Temple and Schur bounds for Fe₄ as a sulfide-bridged chain

All 4 sites are Fe³⁺ (s = 5/2). H = Σ J Sᵢ·Sⱼ over 3 bonds (model values, cm⁻¹):
J = 300 on 2–3
J = 230 on 1–2
J = 200 on 3–4
Bound E(S), the lowest energy of total spin S, and find the ground state's spin.

Bounds are rounded outwards (lower ones down, upper ones up), and the squared elements w and the terms of Schur's sum are rounded up. Errors and differences come from the printed numbers.

With S(…) summing spins, H is H₀ = 230 S(1,3)·S₂ plus V = 70 S₂·S₃ + 200 S₃·S₄. If S(1,3) and S(1,2,3) have spins a and b, H₀ has Kambe's levels ε = −115 a(a+1) + 115 b(b+1) − 1006.25. Piece by piece,
  70 S₃·S(2,4) ≥ −70×(5/2)×(5 + 1) = −1050
  130 S₃·S₄ ≥ −130×(5/2)×(5/2 + 1) = −1137.5
Pairs in several pieces get their full J: 130 + 70 = 200 on 3–4. So V ≥ −1050 − 1137.5 = −2187.5.

By Weyl, a sector's nth level is at least its nth ε − 2187.5; ρ is this bound for n = 2. Its first Kambe state has ⟨H⟩ = η ≥ E, where each bond of V adds J × projection factors × the dot product of the groups it joins. V's squared elements w to other states follow from 6j symbols, and only nonzero ones are listed. Temple gives E ≥ η − Σw/(ρ − η) if η < ρ. The Schur complement gives E ≥ L if L < ρ and Σ w/(ε − 2187.5 − L) ≤ η − L.

S = 0, 6 multiplets: (a, b) = (5, 5/2) at ε = −3450, (4, 5/2) at −2300, (3, 5/2) at −1380, (2, 5/2) at −690, …
  η = −3450 + 70×(1/2)×(−15) + 200×(6/7)×(−35/4) = −5475, and ρ = −4487.5.
  To (4, 5/2) at −2300: w = (70 − 200)²×275/144 < 32275
  Temple: E ≥ −5475 − 32275/987.5 ≥ −5507.7.
  Schur: L = −5506.7 works, as 32275/1019.2 ≤ 31.67 ≤ 31.7.

S = 1, 15 multiplets: (a, b) = (5, 5/2) at ε = −3450, (4, 3/2) at −2875, (5, 7/2) at −2645, (4, 5/2) at −2300, …
  η = −3450 + 70×(1/2)×(−15) + 200×(6/7)×(−31/4) = −37125/7, between −5303.5715 and −5303.5714, and ρ = −5062.5.
  To (4, 3/2) at −2875: w = 200²×77/54 < 57037.1
  To (5, 7/2) at −2645: w = 200²×75/98 < 30612.3
  To (4, 5/2) at −2300: w = (35×70 − 31×200)²×11/7056 < 21922.9
  To (4, 7/2) at −1495: w = 200²×25/2646 < 377.929
  Temple: E ≥ −5303.5715 − 109950.229/241.0714 ≥ −5759.7, worse than Weyl's −5637.5.
  Schur: L = −5501.2 works, as 57037.1/438.7 + 30612.3/668.7 + 21922.9/1013.7 + 377.929/1818.7 ≤ 130.014 + 45.7789 + 21.6267 + 0.2079 = 197.6275 ≤ 197.6285.

S = 2, 21 multiplets: (a, b) = (5, 5/2) at ε = −3450, (4, 3/2) at −2875, (5, 7/2) at −2645, (3, 1/2) at −2300, …
  η = −3450 + 70×(1/2)×(−15) + 200×(6/7)×(−23/4) = −34725/7, between −4960.7143 and −4960.7142, and ρ = −5062.5.
  To (4, 3/2) at −2875: w = 200²×11/3 < 146667
  To (5, 7/2) at −2645: w = 200²×405/196 < 82653.1
  To (4, 5/2) at −2300: w = (35×70 − 23×200)²×11/7056 < 7206.28
  To (4, 7/2) at −1495: w = 200²×5/196 < 1020.41
  Temple fails, as η ≥ ρ.
  Schur: L = −5464.4 works, as 146667/401.9 + 82653.1/631.9 + 7206.28/976.9 + 1020.41/1781.9 ≤ 364.9341 + 130.801 + 7.3767 + 0.5727 = 503.6845 ≤ 503.6857.

S = 3, 24 multiplets: (a, b) = (5, 5/2) at ε = −3450, (4, 3/2) at −2875, (5, 7/2) at −2645, (3, 1/2) at −2300, …
  η = −3450 + 70×(1/2)×(−15) + 200×(6/7)×(−11/4) = −31125/7, between −4446.43 and −4446.42, and ρ = −5062.5.
  To (4, 3/2) at −2875: w = 200²×11/2 = 220000
  To (5, 7/2) at −2645: w = 200²×675/196 < 137756
  To (4, 5/2) at −2300: w = (35×70 − 11×200)²×11/7056 < 97.44
  To (4, 7/2) at −1495: w = 200²×25/588 < 1701
  Temple fails, as η ≥ ρ.
  Schur: L = −5383.4 works, as 220000/320.9 + 137756/550.9 + 97.44/895.9 + 1701/1700.9 ≤ 685.58 + 250.06 + 0.11 + 1.01 = 936.76 ≤ 936.97.

Diagonalization certifies −5492.8322 ≤ E(0) ≤ −5492.8321. Errors from that upper end, relative to η − E ≈ −5475 + 5492.8321 = 17.8321, with Schur and Ritz keeping the lowest Kambe states exactly:
  Weyl: ≥ −5637.5 (811%)
  Temple: ≥ −5507.7 (83%)
  1 state: ≥ −5506.7 (78%), ≤ −5475 (100%)
  2 states: ≥ −5493.06 (1.3%), ≤ −5492.51 (1.8%)
  3 states: ≥ −5492.8352 (0.017%), ≤ −5492.8277 (0.025%)
Second-order perturbation theory, −5475 − 32275/1150 ≈ −5503.1, is too low by 58% of η − E.

For other spins Weyl gives E(4) ≥ −5637.5 from (5, 5/2), E(5) ≥ −5637.5 from (5, 5/2), E(6) ≥ −4832.5 from (5, 7/2), and no less for the rest. Schur improves that to E(4) ≥ −5253.4 and E(5) ≥ −4909.1. That leaves S = 0 and 1 open. With every sector diagonalized, E(0) ≤ −5492.8321 and any other spin has E ≥ −5395.18, so 0 is lowest, by at least 97.6521 cm⁻¹.